Driven two-photon Jaynes–Cummings model with a Stark term and a Kerr term: which of two sectors lies lower

A doublet (σz = ±1, σ₊ = σ₋† = |↑⟩⟨↓|) couples to an untruncated oscillator a. In units of a's quantum,
H = a†a + σz + 0.25σz a†a + 0.02a†²a² + 0.6(a²σ₊ + a†²σ₋) + 0.5(σ₊ + σ₋).
E₁ is the lowest energy among the states that H connects to |0,↓⟩ (no quanta), and E₂ the same for |1,↓⟩. Enclose E₂ − E₁.

Bounds are rounded outwards (lower ones down, upper ones up), and pivots are rounded down. Gaps come from the printed numbers.

First sector. a²σ₊ annihilates |0,↓⟩, and σ₊ and a†²σ₋ alternately generate |0,↓⟩, |0,↑⟩, |2,↓⟩, |2,↑⟩, |4,↓⟩, …. In this chain d(n) = ⟨n|H|n⟩ and β(n) = ⟨n−1|H|n⟩², counting sites from 0.
|2j,↓⟩: d(2j) = 2j − 1 − 0.25(2j) + 0.02(2j)(2j−1) = 0.08j² + 1.46j − 1, β(2j) = 0.36(2j)(2j−1).
|2j,↑⟩: d(2j+1) = 2j + 1 + 0.25(2j) + 0.02(2j)(2j−1) = 0.08j² + 2.46j + 1, β(2j+1) = 0.25.
Thus d = −1, 1, 0.54, 3.54, 2.24, 6.24, 4.1, 9.1, … and β = 0, 0.25, 0.72, 0.25, 4.32, 0.25, 10.8, 0.25, ….

Second sector. a²σ₊ annihilates |1,↓⟩, and σ₊ and a†²σ₋ alternately generate |1,↓⟩, |1,↑⟩, |3,↓⟩, |3,↑⟩, |5,↓⟩, ….
|2j+1,↓⟩: d(2j) = (2j+1) − 1 − 0.25(2j+1) + 0.02(2j+1)(2j) = 0.08j² + 1.54j − 0.25, β(2j) = 0.36(2j+1)(2j).
|2j+1,↑⟩: d(2j+1) = (2j+1) + 1 + 0.25(2j+1) + 0.02(2j+1)(2j) = 0.08j² + 2.54j + 2.25, β(2j+1) = 0.25.
Thus d = −0.25, 2.25, 1.37, 4.87, 3.15, 7.65, 5.09, 10.59, … and β = 0, 0.25, 2.16, 0.25, 7.2, 0.25, 15.12, 0.25, ….

In the first sector, ψ = (20, −6, 3) has Σψ² = 445 and Σdψ² = −400 + 36 + 4.86 = −359.14, and the links subtract 2(120√0.25 + 18√0.72) ≥ 150.54, so ⟨H⟩ ≤ (−359.14 − 150.54)/445 ≤ −1.145. For any weight q > 0, a link can lower the energy by at most qψ(n)² + (β/q)ψ(n−1)², by a completed square. So H ≥ diag R, with R(n) = d(n) − q(n) − β(n+1)/q(n+1) and q(0) = 0. In the second sector, q(2j) = 0.625(2j+1) and q(2j+1) = 0.625 give, for n ≥ 1,
R(2j) = 0.08j² + 1.54j − 0.25 − 0.625(2j+1) − 0.4 = 0.08j² + 0.29j − 1.275,
R(2j+1) = 0.08j² + 2.54j + 2.25 − 0.625 − 0.576(2j+2) = 0.08j² + 1.388j + 0.473.
Beyond site 3, R(n) ≥ R(4) = −0.375 ≥ x = −0.428, so there the pivots of H − x, eliminated inwards by p(n) = d(n) − x − β(n+1)/p(n+1), are at least q(n). From q(4) = 3.125, rounding down:
p(3): 5.298 − 7.2/3.125 → 2.994
p(2): 1.798 − 0.25/2.994 → 1.714
p(1): 2.678 − 2.16/1.714 → 1.417
p(0): 0.178 − 0.25/1.417 → 0.001
All are positive, so E₂ ≥ −0.428 > −1.145 ≥ E₁.

Conversely, for E₂, ψ = (50, −17, 15, −1) has Σψ² = 3015 and Σdψ² = −625 + 650.25 + 308.25 + 4.87 = 338.37, and the links subtract 2(850√0.25 + 255√2.16 + 15√0.25) ≥ 1614.5, so ⟨H⟩ ≤ (338.37 − 1614.5)/3015 ≤ −0.423. For E₁, q(2j) = 0.8(2j) and q(2j+1) = 2.5 give
R(2j) = 0.08j² + 1.46j − 1 − 0.8(2j) − 0.1 = 0.08j² − 0.14j − 1.1,
R(2j+1) = 0.08j² + 2.46j + 1 − 2.5 − 0.45(2j+1) = 0.08j² + 1.56j − 1.95.
Beyond site 3, R(n) ≥ R(4) = −1.06 ≥ x = −1.148, and from q(4) = 3.2:
p(3): 4.688 − 4.32/3.2 → 3.338
p(2): 1.688 − 0.25/3.338 → 1.613
p(1): 2.148 − 0.72/1.613 → 1.701
p(0): 0.148 − 0.25/1.701 → 0.001
Hence 0.717 ≤ E₂ − E₁ ≤ −0.423 + 1.148 = 0.725.

With more digits, and the two gaps' sum relative to the splitting of about 0.721:
last site kept | E₁ | E₂ | both gaps/splitting | decided | time
1 | [−1.160, −1.118] | [−0.91, −0.34] | 0.85 | yes | 5 ms
2 | [−1.1476, −1.1454] | [−0.459, −0.420] | 0.057 | yes | 5 ms
3 | [−1.14703, −1.14656] | [−0.4266, −0.4239] | 0.0044 | yes | 6 ms
4 | [−1.147007, −1.146988] | [−0.42652, −0.42603] | 7.1e-4 | yes | 6 ms
5 | [−1.1469974, −1.1469946] | [−0.426094, −0.426069] | 3.9e-5 | yes | 6 ms
So 0.720900 ≤ E₂ − E₁ ≤ 0.720929 from the last row, against 0.75 without the coupling. The last row's upper states have ⟨a†a⟩ ≈ 0.0447 and ⟨σz⟩ ≈ −0.843, against ⟨a†a⟩ ≈ 1.16 and ⟨σz⟩ ≈ −0.793 (uncertified).

With the couplings scaled by λ:
λ | E₂ − E₁
0.25 | [0.751, 0.752]
0.5 | [0.754, 0.755]
0.75 | [0.750, 0.751]
1 | [0.720, 0.721]
1.25 | [0.622, 0.623]
1.5 | [0.430, 0.431]
2 | [0.00189, 0.00190]